# Selected configuration interaction with a rigorous bound on everything left out: two B–Cl σ bonds and one lone pair of boron trichloride with the three bonds at B each 24° out of plane

Boron trichloride (BCl₃, SMILES ClB(Cl)Cl, with its heavy atoms numbered from the left), with the three bonds at B each 24° out of plane. Bond lengths in Å: Cl1–B, B–Cl4 1.72. We keep 6 electrons in 5 localized RHF/6-31G orbitals, and freeze the other 50. Filled in the mean field: 1 = σ(Cl1–B), 2 = σ(B–Cl4), 3 = p(Cl4). Empty: 4 = σ*(Cl1–B), 5 = σ*(B–Cl4). The exchange integrals (pq|pq) listed below are rounded up, to keep the repulsion positive.

H = Σ h_pq E_pq + ½ Σ (pq|rs) (E_pq E_rs − δ_qr E_ps), where E_pq = a†_p↑ a_q↑ + a†_p↓ a_q↓. It is defined by these rounded integrals, in millihartree, with h_pq = h_qp and (pq|rs) = (qp|rs) = (rs|pq). Any others are zero.
h11 = −2612, h22 = −3018, h33 = −2350, h44 = −1715, h55 = −2007, h12 = −108, h13 = 60, h14 = 152, h15 = −72, h23 = 30, h24 = 20, h25 = 58, h34 = 13, h35 = 3, h45 = 71
(11|11) = 629, (11|22) = 317, (11|33) = 228, (11|44) = 516, (11|55) = 335, (22|22) = 629, (22|33) = 450, (22|44) = 335, (22|55) = 516, (33|33) = 529, (33|44) = 236, (33|55) = 388, (44|44) = 477, (44|55) = 354, (55|55) = 477
(12|12) = 7, (13|13) = 2, (14|14) = 113, (15|15) = 13, (23|23) = 41, (24|24) = 13, (25|25) = 113, (34|34) = 7, (35|35) = 18, (45|45) = 24
(11|12) = 9, (11|13) = 6, (11|14) = 20, (11|15) = −7, (11|23) = −16, (11|24) = −26, (11|25) = 64, (11|34) = 22, (11|35) = −3, (11|45) = −16, (22|12) = 9, (22|13) = −12, (22|14) = −64, (22|15) = 26, (22|24) = 7, (22|25) = −20, (22|34) = −5, (22|45) = −16, (33|13) = −5, (33|14) = −25, (33|15) = 19, (33|24) = 9, (33|25) = −90, (33|34) = −31, (33|45) = −15, (44|12) = 8, (44|13) = 1, (44|14) = −18, (44|15) = −4, (44|23) = −9, (44|24) = −16, (44|25) = 71, (44|34) = 19, (44|35) = −2, (44|45) = −6, (55|12) = 8, (55|13) = −9, (55|14) = −71, (55|15) = 16, (55|24) = 4, (55|25) = 18, (55|34) = −2, (55|45) = −6
(12|13) = −1, (12|14) = −9, (12|15) = 7, (12|23) = −6, (12|24) = −7, (12|25) = 9, (12|34) = 1, (12|45) = −9, (13|14) = 8, (13|15) = −2, (13|23) = −1, (13|25) = −2, (13|35) = 1, (14|15) = −7, (14|23) = −1, (14|24) = −2, (14|25) = −28, (14|34) = 2, (14|45) = −7, (15|23) = −4, (15|24) = −7, (15|25) = −2, (15|34) = −1, (15|35) = −1, (15|45) = −14, (23|24) = 7, (23|34) = 2, (23|35) = −21, (23|45) = 11, (24|25) = −7, (24|34) = −2, (24|35) = 2, (24|45) = 14, (25|34) = 18, (25|45) = 7, (34|35) = −2, (34|45) = 1

Proved bounds are rounded outwards, and the gaps between them come from the printed numbers. Means, estimates and other approximate numbers below are rounded one at a time, so a list of them can miss its exact total in the last digit, and one that shows as zero may just be small.

Let E be the lowest energy of 6 electrons with total spin 0. Diagonalizing H among a few configurations gives an upper bound, and second-order perturbation theory estimates what the others add. The aim is to turn that estimate into a lower bound, without using any matrix element between two of the others. Write n1 = E_11, T12 = E_12 + E_21 and so on.

## A cheap bound that depends only on the occupations

Let δn = n − (2, 2, 2, 0, 0), and let X_pq be δn_p for p = q and T_pq for p < q. Let W = ½ Σ (pq|rs) X_pq X_rs, summed over p ≤ q and r ≤ s. Then H − W is a one-electron operator, which is h plus the mean field's Hartree potential, less its Hartree energy and the self-interaction ½ Σ (pr|rq) E_pq:
H − W = −10570 − 646 δn1 − 627.5 δn2 − 234.5 δn3 + 142 δn4 + 148.5 δn5 − 78.5 T12 + 40 T13 + 23.5 T14 − 2 T15 − 0.5 T23 + 4.5 T24 − 33 T25 − 16.5 T34 − 2.5 T35 − 9 T45
Completing the square on each T in W leaves a screened repulsion between the δn alone. Rounded, with its diagonal lowered until an exact Cholesky factorization shows that W − W′ is a sum of squares, it is
W′ = 240.5 δn1² + 236 δn2² + 178 δn3² + 193.5 δn4² + 197 δn5² + 382 δn1 δn2 + 350 δn1 δn3 + 412 δn1 δn4 + 369 δn1 δn5 + 364 δn2 δn3 + 359 δn2 δn4 + 415 δn2 δn5 + 331 δn3 δn4 + 341 δn3 δn5 + 352 δn4 δn5
Squaring a_p ± a_q and its adjoint shows that ±T_pq is at most n_p + n_q, at most 4 − n_p − n_q, and so at most 2. Bound each T in H − W by the first of these if the mean field puts fewer than two electrons in p and q, by the second if it puts more, and otherwise by 2. Then H ≥ M, where
M = −10734 − 527.5 δn1 − 548.5 δn2 − 194 δn3 + 133 δn4 + 139.5 δn5 + W′

From here on, write the occupations in a row, and measure energies from that of the mean-field determinant 22200, which is −10293. M is −441 there, so it is a poor bound by itself. But it is positive for most occupations, and only three of the 45 ways to occupy the orbitals with this spin have M ≤ 0:
22200: −441, 22110: −73.5, 22101: −73.5

## Completing the square on the coupling

Let P project on some chosen occupations, with all their spin couplings, and Q on the rest. Take an energy L below the M of all the rest, and let D = Q (M − L) Q and C = Q H P. Then
H − L = (D + C)† D⁻¹ (D + C) + Q (H − M) Q + [P (H − L) P − C† D⁻¹ C].
The first two terms are nonnegative, so E ≥ L whenever the small matrix in brackets is. That matrix is second-order perturbation theory, with M in its denominators in place of the true energies. In each round below, the matrix in brackets was checked to be positive in exact arithmetic, and the upper bound, which is the lowest eigenvalue of PHP rounded up, was checked too. We stop if the two bounds differ by less than 1 millihartree plus 12% of the upper bound's size. Start with P as the occupations just listed.

## Round 1

P has three states. The upper bound is 0.0, and the highest L that works is −31.1. The lowest eigenvector x of the matrix in brackets has its main weights of about 1.00 on 22200.
For the main occupations outside P, the table shows the length v of the part of Hx that has them, the mean energy H̄ of that part, and how much it lowers the energy of x in perturbation theory and in the bound. The table has up to ten of them, those for which its last column is largest.

| occupations | v | H̄ | M | v²/(H̄ − L) | v²/(M − L) |
| --- | --- | --- | --- | --- | --- |
| 22020 | 8.2 | 1744 | 375 | 0.0 | 0.2 |
| 22002 | 18.0 | 1160 | 362 | 0.3 | 0.8 |
| 21111 | 37.5 | 1621 | 648.5 | 0.9 | 2.1 |
| 20220 | 12.8 | 2250 | 1204 | 0.1 | 0.1 |
| 20211 | 9.9 | 1890 | 1067 | 0.1 | 0.1 |
| 20202 | 113.0 | 1728 | 1007 | 7.3 | 12.3 |
| 11211 | 50.4 | 1856 | 953.5 | 1.3 | 2.6 |
| 02220 | 112.8 | 1724 | 968 | 7.2 | 12.7 |
| 02211 | 9.9 | 1888 | 1029 | 0.1 | 0.1 |
| 02202 | 13.0 | 2250 | 1167 | 0.1 | 0.1 |

Summed over everything outside P, with unrounded values, the energy of x is lowered by about 17.3 in perturbation theory and by 31.2 in the bound.
In the table, the difference is largest for 21111, 20202, 11211 and 02220, so move those into P.

## Round 2

P has nine states. The upper bound is −16.3, and the highest L that works is −18.2. The lowest eigenvector x of the matrix in brackets has its main weights of about 0.99 on 22200.

Summed over everything outside P, with unrounded values, the energy of x is lowered by about 0.8 in perturbation theory and by 1.8 in the bound.
The two bounds are now close, so stop here.

## Result

So −10311.2 ≤ E ≤ −10309.3 is proved for this Hamiltonian. The window is 1.9 millihartree wide, against the 16.3 by which the upper bound lies below the mean-field determinant. Diagonalizing in floating point gives E ≈ −10310.2, which isn't part of the proof.

# The same method for two B–Cl σ bonds and one lone pair of boron trichloride with the three bonds at B each 40° out of plane

Boron trichloride (BCl₃, SMILES ClB(Cl)Cl, with its heavy atoms numbered from the left), with the three bonds at B each 40° out of plane. Bond lengths in Å: Cl1–B, B–Cl4 1.72. We keep 6 electrons in 5 localized RHF/6-31G orbitals, and freeze the other 50. Filled in the mean field: 1 = σ(Cl1–B), 2 = σ(B–Cl4), 3 = p(Cl4). Empty: 4 = σ*(Cl1–B), 5 = σ*(B–Cl4). The exchange integrals (pq|pq) listed below are rounded up, to keep the repulsion positive.

H = Σ h_pq E_pq + ½ Σ (pq|rs) (E_pq E_rs − δ_qr E_ps), where E_pq = a†_p↑ a_q↑ + a†_p↓ a_q↓. It is defined by these rounded integrals, in units of 5 millihartree, with h_pq = h_qp and (pq|rs) = (qp|rs) = (rs|pq). Any others are zero.
h11 = −524, h22 = −596, h33 = −474, h44 = −352, h55 = −408, h12 = −32, h13 = 14, h14 = 25, h15 = −16, h23 = 6, h24 = 8, h25 = 15, h34 = 3, h45 = 10
(11|11) = 122, (11|22) = 67, (11|33) = 49, (11|44) = 101, (11|55) = 67, (22|22) = 122, (22|33) = 88, (22|44) = 67, (22|55) = 101, (33|33) = 108, (33|44) = 48, (33|55) = 78, (44|44) = 94, (44|55) = 69, (55|55) = 94
(12|12) = 2, (13|13) = 1, (14|14) = 24, (15|15) = 3, (23|23) = 7, (24|24) = 3, (25|25) = 24, (34|34) = 1, (35|35) = 4, (45|45) = 5
(11|12) = 3, (11|13) = 1, (11|14) = 2, (11|15) = 1, (11|23) = −3, (11|24) = −5, (11|25) = 12, (11|34) = 2, (11|45) = −4, (22|12) = 3, (22|13) = −2, (22|14) = −12, (22|15) = 5, (22|24) = −1, (22|25) = −2, (22|34) = −1, (22|45) = −4, (33|12) = 1, (33|13) = −1, (33|14) = −3, (33|15) = 4, (33|24) = 1, (33|25) = −19, (33|34) = −4, (33|45) = −3, (44|12) = 2, (44|14) = −3, (44|23) = −2, (44|24) = −3, (44|25) = 14, (44|34) = 2, (44|45) = −2, (55|12) = 2, (55|13) = −1, (55|14) = −14, (55|15) = 3, (55|25) = 3, (55|34) = −1, (55|45) = −2
(12|14) = −2, (12|15) = 2, (12|23) = −1, (12|24) = −2, (12|25) = 2, (12|45) = −2, (13|14) = 1, (14|15) = −1, (14|25) = −7, (14|45) = −1, (15|23) = −1, (15|24) = −2, (15|45) = −3, (23|24) = 1, (23|35) = −4, (23|45) = 2, (24|25) = −1, (24|45) = 3, (25|34) = 2, (25|45) = 1

Let E be the lowest energy of 6 electrons with total spin 0.

## A cheap bound that depends only on the occupations

Let δn = n − (2, 2, 2, 0, 0), and let X_pq be δn_p for p = q and T_pq for p < q. Let W = ½ Σ (pq|rs) X_pq X_rs, summed over p ≤ q and r ≤ s. Then H − W is a one-electron operator, which is h plus the mean field's Hartree potential, less its Hartree energy and the self-interaction ½ Σ (pr|rq) E_pq:
H − W = −2099 − 124 δn1 − 121 δn2 − 44.5 δn3 + 16.5 δn4 + 19 δn5 − 21 T12 + 10.5 T13 + 2 T14 + 1.5 T15 + 0.5 T24 − 4 T25 − 3 T34 − 9 T45
Completing the square on each T in W leaves a screened repulsion between the δn alone. Rounded, with its diagonal lowered until an exact Cholesky factorization shows that W − W′ is a sum of squares, it is
W′ = 50.5 δn1² + 48.5 δn2² + 33.5 δn3² + 39.5 δn4² + 38.5 δn5² + 75 δn1 δn2 + 68 δn1 δn3 + 86 δn1 δn4 + 73 δn1 δn5 + 65 δn2 δn3 + 72 δn2 δn4 + 84 δn2 δn5 + 66 δn3 δn4 + 64 δn3 δn5 + 71 δn4 δn5
Squaring a_p ± a_q and its adjoint shows that ±T_pq is at most n_p + n_q, at most 4 − n_p − n_q, and so at most 2. Bound each T in H − W by the first of these if the mean field puts fewer than two electrons in p and q, by the second if it puts more, and otherwise by 2. Then H ≥ M, where
M = −2121 − 92.5 δn1 − 100 δn2 − 34 δn3 + 7.5 δn4 + 10 δn5 + W′

From here on, write the occupations in a row, and measure energies from that of the mean-field determinant 22200, which is −2040. M is −81 there, so it is a poor bound by itself. But it is positive for most occupations, and only three of the 45 ways to occupy the orbitals with this spin have M ≤ 0:
22200: −81, 22110: −32.5, 22101: −29

## Completing the square on the coupling

In each round below, the matrix in brackets was checked to be positive in exact arithmetic, and the upper bound, which is the lowest eigenvalue of PHP rounded up, was checked too. Start with P as the occupations just listed.

## Round 1

P has three states. The upper bound is −0.01, and the highest L that works is −9.65. The lowest eigenvector x of the matrix in brackets has its main weights of about 1.00 on 22200.

| occupations | v | H̄ | M | v²/(H̄ − L) | v²/(M − L) |
| --- | --- | --- | --- | --- | --- |
| 22020 | 1.32 | 316.0 | 30 | 0.01 | 0.04 |
| 22002 | 4.00 | 204.0 | 39 | 0.07 | 0.33 |
| 21210 | 1.50 | 164.0 | 42.5 | 0.01 | 0.04 |
| 21201 | 1.50 | 173.0 | 32 | 0.01 | 0.05 |
| 21111 | 5.97 | 288.9 | 80.5 | 0.12 | 0.40 |
| 20202 | 23.98 | 312.0 | 151 | 1.79 | 3.58 |
| 12210 | 1.91 | 172.0 | 23 | 0.02 | 0.11 |
| 11211 | 12.49 | 340.8 | 137 | 0.45 | 1.06 |
| 02220 | 23.91 | 310.0 | 135 | 1.79 | 3.95 |
| 02202 | 3.00 | 406.0 | 188 | 0.02 | 0.05 |

Summed over everything outside P, with unrounded values, the energy of x is lowered by about 4.33 in perturbation theory and by 9.73 in the bound.
In the table, the difference is largest for 20202, 11211 and 02220, so move those into P.

## Round 2

P has seven states. The upper bound is −4.02, and the highest L that works is −4.97. The lowest eigenvector x of the matrix in brackets has its main weights of about 0.99 on 22200.

| occupations | v | H̄ | M | v²/(H̄ − L) | v²/(M − L) |
| --- | --- | --- | --- | --- | --- |
| 22020 | 1.23 | 316.0 | 30 | 0.00 | 0.04 |
| 22002 | 3.45 | 204.0 | 39 | 0.06 | 0.27 |
| 21111 | 5.45 | 289.0 | 80.5 | 0.10 | 0.35 |
| 20220 | 2.50 | 404.0 | 198 | 0.02 | 0.03 |
| 12210 | 1.13 | 172.0 | 23 | 0.01 | 0.05 |
| 12201 | 1.85 | 165.0 | 37.5 | 0.02 | 0.08 |
| 11220 | 2.68 | 304.0 | 142.5 | 0.02 | 0.05 |
| 11202 | 2.61 | 306.0 | 145.5 | 0.02 | 0.05 |
| 02202 | 2.56 | 406.0 | 188 | 0.02 | 0.03 |
| 00222 | 4.00 | 628.0 | 371 | 0.03 | 0.04 |

Summed over everything outside P, with unrounded values, the energy of x is lowered by about 0.31 in perturbation theory and by 1.06 in the bound.
In the table, the difference is largest for 22002, 21111 and 12201, so move those into P.

## Round 3

P has eleven states. The upper bound is −4.16, and the highest L that works is −4.48. The lowest eigenvector x of the matrix in brackets has its main weights of about 0.99 on 22200.

Summed over everything outside P, with unrounded values, the energy of x is lowered by about 0.13 in perturbation theory and by 0.32 in the bound.
The two bounds are now close, so stop here.

## Result

So −2044.48 ≤ E ≤ −2044.16 is proved for this Hamiltonian. The window is 0.32 wide (about 1.6 millihartree), against the 4.16 by which the upper bound lies below the mean-field determinant. Diagonalizing in floating point gives E ≈ −2044.30, which isn't part of the proof.

# The same method for 5 electrons in 5 orbitals of HC≡C···H···AlH₂ with H1 1.75 Å from C2 and 1.60 Å from Al

The reacting complex HC≡C···H···AlH₂, with H1 1.75 Å from C2 and 1.60 Å from Al, in a straight line. Bond lengths in Å: C2–C3 1.19. We keep 5 electrons in 5 localized ROHF/def2-SVP orbitals of the doublet, and freeze the other 24. Filled in the mean field: 1 = σ(C2–H1–Al), 2 = π(C2–C3). Half filled: 3 = sp(C2) − sp(Al). Empty: 4 = π*(C2–C3), 5 = σ*(H1–Al). The exchange integrals (pq|pq) listed below are rounded up, to keep the repulsion positive.

H = Σ h_pq E_pq + ½ Σ (pq|rs) (E_pq E_rs − δ_qr E_ps), where E_pq = a†_p↑ a_q↑ + a†_p↓ a_q↓. It is defined by these rounded integrals, in millihartree, with h_pq = h_qp and (pq|rs) = (qp|rs) = (rs|pq). Any others are zero.
h11 = −1883, h22 = −1704, h33 = −1864, h44 = −1390, h55 = −1043, h13 = −203, h15 = −198, h24 = −207, h35 = 161
(11|11) = 515, (11|22) = 233, (11|33) = 391, (11|44) = 250, (11|55) = 440, (22|22) = 479, (22|33) = 372, (22|44) = 484, (22|55) = 183, (33|33) = 529, (33|44) = 410, (33|55) = 306, (44|44) = 518, (44|55) = 194, (55|55) = 420
(12|12) = 5, (13|13) = 94, (14|14) = 9, (15|15) = 98, (23|23) = 21, (24|24) = 135, (25|25) = 2, (34|34) = 40, (35|35) = 33, (45|45) = 3
(11|13) = −46, (11|15) = 115, (11|24) = 60, (11|35) = −36, (22|13) = 81, (22|15) = 13, (22|24) = −2, (22|35) = −54, (33|13) = 96, (33|15) = 41, (33|24) = 106, (33|35) = −73, (44|13) = 94, (44|15) = 14, (44|24) = 4, (44|35) = −62, (55|13) = −61, (55|15) = 94, (55|24) = 40, (55|35) = −15
(12|14) = 6, (12|23) = 9, (12|25) = −2, (12|34) = 12, (12|45) = −3, (13|15) = −15, (13|24) = 33, (13|35) = −30, (14|23) = 11, (14|25) = −3, (14|34) = 17, (14|45) = −4, (15|24) = 6, (15|35) = −32, (23|25) = −5, (23|34) = 24, (23|45) = −6, (24|35) = −21, (25|34) = −6, (25|45) = 2, (34|45) = −9

Let E be the lowest energy of 5 electrons with total spin 1/2.

## A cheap bound that depends only on the occupations

Let δn = n − (2, 2, 1, 0, 0), and let X_pq be δn_p for p = q and T_pq for p < q. Let W = ½ Σ (pq|rs) X_pq X_rs, summed over p ≤ q and r ≤ s. Then H − W is a one-electron operator, which is h plus the mean field's Hartree potential, less its Hartree energy and the self-interaction ½ Σ (pr|rq) E_pq:
H − W = −6049 − 356.5 δn1 − 229 δn2 − 167.5 δn3 + 135.5 δn4 + 231 δn5 − 59 T13 + 12.5 T15 − 2 T24 − 33.5 T35
Completing the square on each T in W leaves a screened repulsion between the δn alone. Rounded, with its diagonal lowered until an exact Cholesky factorization shows that W − W′ is a sum of squares, it is
W′ = 166 δn1² + 173.5 δn2² + 163.5 δn3² + 174 δn4² + 141 δn5² + 247 δn1 δn2 + 329 δn1 δn3 + 265 δn1 δn4 + 289 δn1 δn5 + 253 δn2 δn3 + 336 δn2 δn4 + 228 δn2 δn5 + 271 δn3 δn4 + 292 δn3 δn5 + 244 δn4 δn5
Squaring a_p ± a_q and its adjoint shows that ±T_pq is at most n_p + n_q, at most 4 − n_p − n_q, and so at most 2. Bound each T in H − W by the first of these if the mean field puts fewer than two electrons in p and q, by the second if it puts more, and otherwise by 2. Then H ≥ M, where
M = −6170.5 − 297.5 δn1 − 229 δn2 − 142 δn3 + 135.5 δn4 + 197.5 δn5 + W′

From here on, write the occupations in a row, and measure energies from that of the mean-field determinant 22100, which is −5711. M is −459.5 there, so it is a poor bound by itself. But it is positive for most occupations, and only six of the 51 ways to occupy the orbitals with this spin have M ≤ 0:
22100: −459.5, 22010: −115.5, 22001: −107.5, 21200: −288.5, 21110: −83.5, 12200: −303.5

## Completing the square on the coupling

In each round below, the matrix in brackets was checked to be positive in exact arithmetic, and the upper bound, which is the lowest eigenvalue of PHP rounded up, was checked too. Start with P as the occupations just listed.

## Round 1

P has seven states. The upper bound is −2.8, and the highest L that works is −99.5. The lowest eigenvector x of the matrix in brackets has its main weights of about 0.94 on 22100 and 0.04 on 22001.

| occupations | v | H̄ | M | v²/(H̄ − L) | v²/(M − L) |
| --- | --- | --- | --- | --- | --- |
| 21011 | 40.8 | 1047 | 266.5 | 1.5 | 4.5 |
| 20120 | 133.6 | 784 | 315.5 | 20.2 | 43.0 |
| 20021 | 26.3 | 1304 | 663.5 | 0.5 | 0.9 |
| 12101 | 80.3 | 656 | 53.5 | 8.5 | 42.1 |
| 12020 | 19.8 | 1255 | 533.5 | 0.3 | 0.6 |
| 12002 | 19.5 | 1204 | 435.5 | 0.3 | 0.7 |
| 11210 | 45.3 | 805 | 72.5 | 2.3 | 11.9 |
| 10220 | 14.0 | 1106 | 471.5 | 0.2 | 0.3 |
| 02201 | 39.9 | 929 | 215.5 | 1.5 | 5.1 |
| 02102 | 94.5 | 1282 | 602.5 | 6.5 | 12.7 |

Summed over everything outside P, with unrounded values, the energy of x is lowered by about 42.1 in perturbation theory and by 122.7 in the bound.
In the table, the difference is largest for 20120, 12101 and 11210, so move those into P.

## Round 2

P has twelve states. The upper bound is −29.7, and the highest L that works is −50.9. The lowest eigenvector x of the matrix in brackets has its main weights of about 0.96 on 22100 and 0.03 on 20120.

| occupations | v | H̄ | M | v²/(H̄ − L) | v²/(M − L) |
| --- | --- | --- | --- | --- | --- |
| 21011 | 20.7 | 1015 | 266.5 | 0.4 | 1.4 |
| 12020 | 15.6 | 1255 | 533.5 | 0.2 | 0.4 |
| 12002 | 29.0 | 1204 | 435.5 | 0.7 | 1.7 |
| 11111 | 15.9 | 1083 | 427.5 | 0.2 | 0.5 |
| 10121 | 17.2 | 1424 | 824.5 | 0.2 | 0.3 |
| 02201 | 20.7 | 929 | 215.5 | 0.4 | 1.6 |
| 02120 | 8.7 | 1825 | 706.5 | 0.0 | 0.1 |
| 02102 | 99.1 | 1282 | 602.5 | 7.4 | 15.0 |
| 01112 | 10.7 | 1578 | 974.5 | 0.1 | 0.1 |
| 00122 | 15.7 | 2048 | 1369.5 | 0.1 | 0.2 |

Summed over everything outside P, with unrounded values, the energy of x is lowered by about 9.8 in perturbation theory and by 21.6 in the bound.
In the table, the difference is largest for 02102, so move that into P.

## Round 3

P has 13 states. The upper bound is −37.0, and the highest L that works is −45.0. The lowest eigenvector x of the matrix in brackets has its main weights of about 0.95 on 22100 and 0.03 on 20120.

| occupations | v | H̄ | M | v²/(H̄ − L) | v²/(M − L) |
| --- | --- | --- | --- | --- | --- |
| 21011 | 20.3 | 1015 | 266.5 | 0.4 | 1.3 |
| 12020 | 15.7 | 1255 | 533.5 | 0.2 | 0.4 |
| 12002 | 40.9 | 1204 | 435.5 | 1.3 | 3.5 |
| 11111 | 15.1 | 1060 | 427.5 | 0.2 | 0.5 |
| 10220 | 5.8 | 1106 | 471.5 | 0.0 | 0.1 |
| 10121 | 16.5 | 1423 | 824.5 | 0.2 | 0.3 |
| 02201 | 17.5 | 929 | 215.5 | 0.3 | 1.2 |
| 02120 | 8.4 | 1825 | 706.5 | 0.0 | 0.1 |
| 01112 | 14.8 | 1605 | 974.5 | 0.1 | 0.2 |
| 00122 | 27.2 | 2048 | 1369.5 | 0.4 | 0.5 |

Summed over everything outside P, with unrounded values, the energy of x is lowered by about 3.3 in perturbation theory and by 8.2 in the bound.
In the table, the difference is largest for 21011, 12002 and 02201, so move those into P.

## Round 4

P has 17 states. The upper bound is −38.9, and the highest L that works is −41.4. The lowest eigenvector x of the matrix in brackets has its main weights of about 0.95 on 22100 and 0.03 on 20120.

Summed over everything outside P, with unrounded values, the energy of x is lowered by about 1.3 in perturbation theory and by 2.5 in the bound.
The two bounds are now close, so stop here.

## Result

So −5752.4 ≤ E ≤ −5749.9 is proved for this Hamiltonian. The window is 2.5 millihartree wide, against the 38.9 by which the upper bound lies below the mean-field determinant. Diagonalizing in floating point gives E ≈ −5751.3, which isn't part of the proof.